Ground-state phase diagram of the 4-state Potts model on the Shastry–Sutherland lattice

The infinite Shastry–Sutherland lattice has sites (1,−2), (−2,−1), (2,1), (−1,2), repeated with periods (6,0) and (0,6), with metric R² = x² + y². Each site has one of 4 colours s, and H = Σ J δ(sᵢ, sⱼ), counting each pair once, with couplings labelled by symmetry class.

class | R² | example | pairs per site
1 | 8 | (4,−1) to (2,1) | 1/2
2 | 10 | (2,1) to (−1,2) | 2
9 | 72 | (1,−2) to (−5,4) | 1

Bound the ground-state energy per site, E₀, for all real J₁, J₂ and J₉.

With spatial averages P = ⟨δ(sᵢ, sⱼ)⟩, the energy per site is E = (1/2)J₁P₁ + 2J₂P₂ + J₉P₉. An inequality that holds in every state of a small cluster can be averaged over all the cluster's symmetry images. That makes it a linear constraint on these moments in any configuration, periodic or not. Below, a, b, c, … are the values on a cluster's sites, in order, and brackets give the classes of their pairs.

On the triangle a (2,1), b (−1,2), c (1,4) [bc in class 1; ab, ac in 2], weights −1, 1, 1 give ⟨Σ N²⟩ = 3 + 2P₁ − 4P₂ ≥ 1, or L₁ = 1 + P₁ − 2P₂ ≥ 0. Here N is the total weight of the sites of one colour, and 4 integers with a given sum have the least Σ N² when as equal as possible.
On the 4-site cluster a (4,−1), b (2,1), c (−1,2), d (5,−4) [ab in 1; bc, da in 2; cd in 9], one of a = b, b = c, c ≠ d, d = a must fail. Their failure rates obey (1 − P₁) + 2(1 − P₂) + (P₉) ≥ 1, or L₂ = 2 − P₁ − 2P₂ + P₉ ≥ 0.

These, with the obvious P₁ ≥ 0, 1 − P₁ ≥ 0, P₂ ≥ 0, P₉ ≥ 0 and 1 − P₉ ≥ 0, enclose a polytope with 9 vertices. As E is linear, its least value at a vertex bounds E₀ from below.

vertex | k with Lₖ = 0 | P₁ | P₂ | P₉ | E
I | 1, 2 | 1 | 1 | 1 | (J₁ + 4J₂ + 2J₉)/2
II | – | 1 | 0 | 1 | (J₁ + 2J₉)/2
III | 1 | 0 | 1/2 | 1 | J₂ + J₉
IV | – | 0 | 0 | 1 | J₉
V | 2 | 1 | 1/2 | 0 | (J₁ + 2J₂)/2
VI | – | 1 | 0 | 0 | J₁/2
VII | 1, 2 | 1/2 | 3/4 | 0 | (J₁ + 6J₂)/4
VIII | 1 | 0 | 1/2 | 0 | J₂
IX | – | 0 | 0 | 0 | 0

Periodic structures realize these:
I: colour 1 everywhere.
II: colour 1 where x ≡ 1 mod 2; otherwise colour 2 (4-site cell).
III: colour 1 where x ≡ 1 mod 3; otherwise colour 2 (4-site cell).
IV: colour 1 where x ≡ 5 mod 6; colour 2 for 4; colour 3 for 2; otherwise colour 4 (4-site cell).
V: colour 1 where y ≡ 1, 8, 10, 11 mod 12; otherwise colour 2 (8-site cell).
VI: colour 1 where y ≡ 1, 11 mod 12; colour 2 for 8, 10; colour 3 for 2, 4; otherwise colour 4 (8-site cell).
VII: colour 1 where y ≡ 1, 2, 4, 5 mod 12; otherwise colour 2 (8-site cell).
VIII: colour 1 where y ≡ 0, 3 mod 4; otherwise colour 2 (8-site cell).
IX: colour 1 where y ≡ 1 mod 4; colour 2 for 0; colour 3 for 3; otherwise colour 4 (8-site cell).

As all 9 are realized, the bound is always exact. A realized vertex is a ground state wherever no adjacent vertex (in brackets) is lower, for example:
III: J₁ + 2J₂ ≥ 0 (I), J₂ ≤ 0 (IV), J₉ ≤ 0 (VIII).
IV: J₁ ≥ 0 (II), J₂ ≥ 0 (III), J₉ ≤ 0 (IX).
V: J₂ + J₉ ≥ 0 (I), J₂ ≤ 0 (VI), 2J₂ ≥ J₁ (VII).
VI: J₉ ≥ 0 (II), J₂ ≥ 0 (V), J₁ ≤ 0 (IX).
VII: J₁ + 2J₂ + 4J₉ ≥ 0 (I), J₁ ≥ 2J₂ (V), J₁ + 2J₂ ≤ 0 (VIII).
VIII: J₉ ≥ 0 (III), J₁ + 2J₂ ≥ 0 (VII), J₂ ≤ 0 (IX).
IX: J₉ ≥ 0 (IV), J₁ ≥ 0 (VI), J₂ ≥ 0 (VIII).

The last table starts from the box in which each moment has its own range, and admits the Lₖ by cluster size. It counts the region's vertices and those that a structure realizes. The searches whose results were kept took under 0.01 s, with candidate clusters and inequalities already listed.

inequalities | vertices | realized | relative volume
none | 8 | 5 | 1.41
up to 3 sites | 8 | 7 | 1.06
up to 4 sites | 9 | 9 | 1.00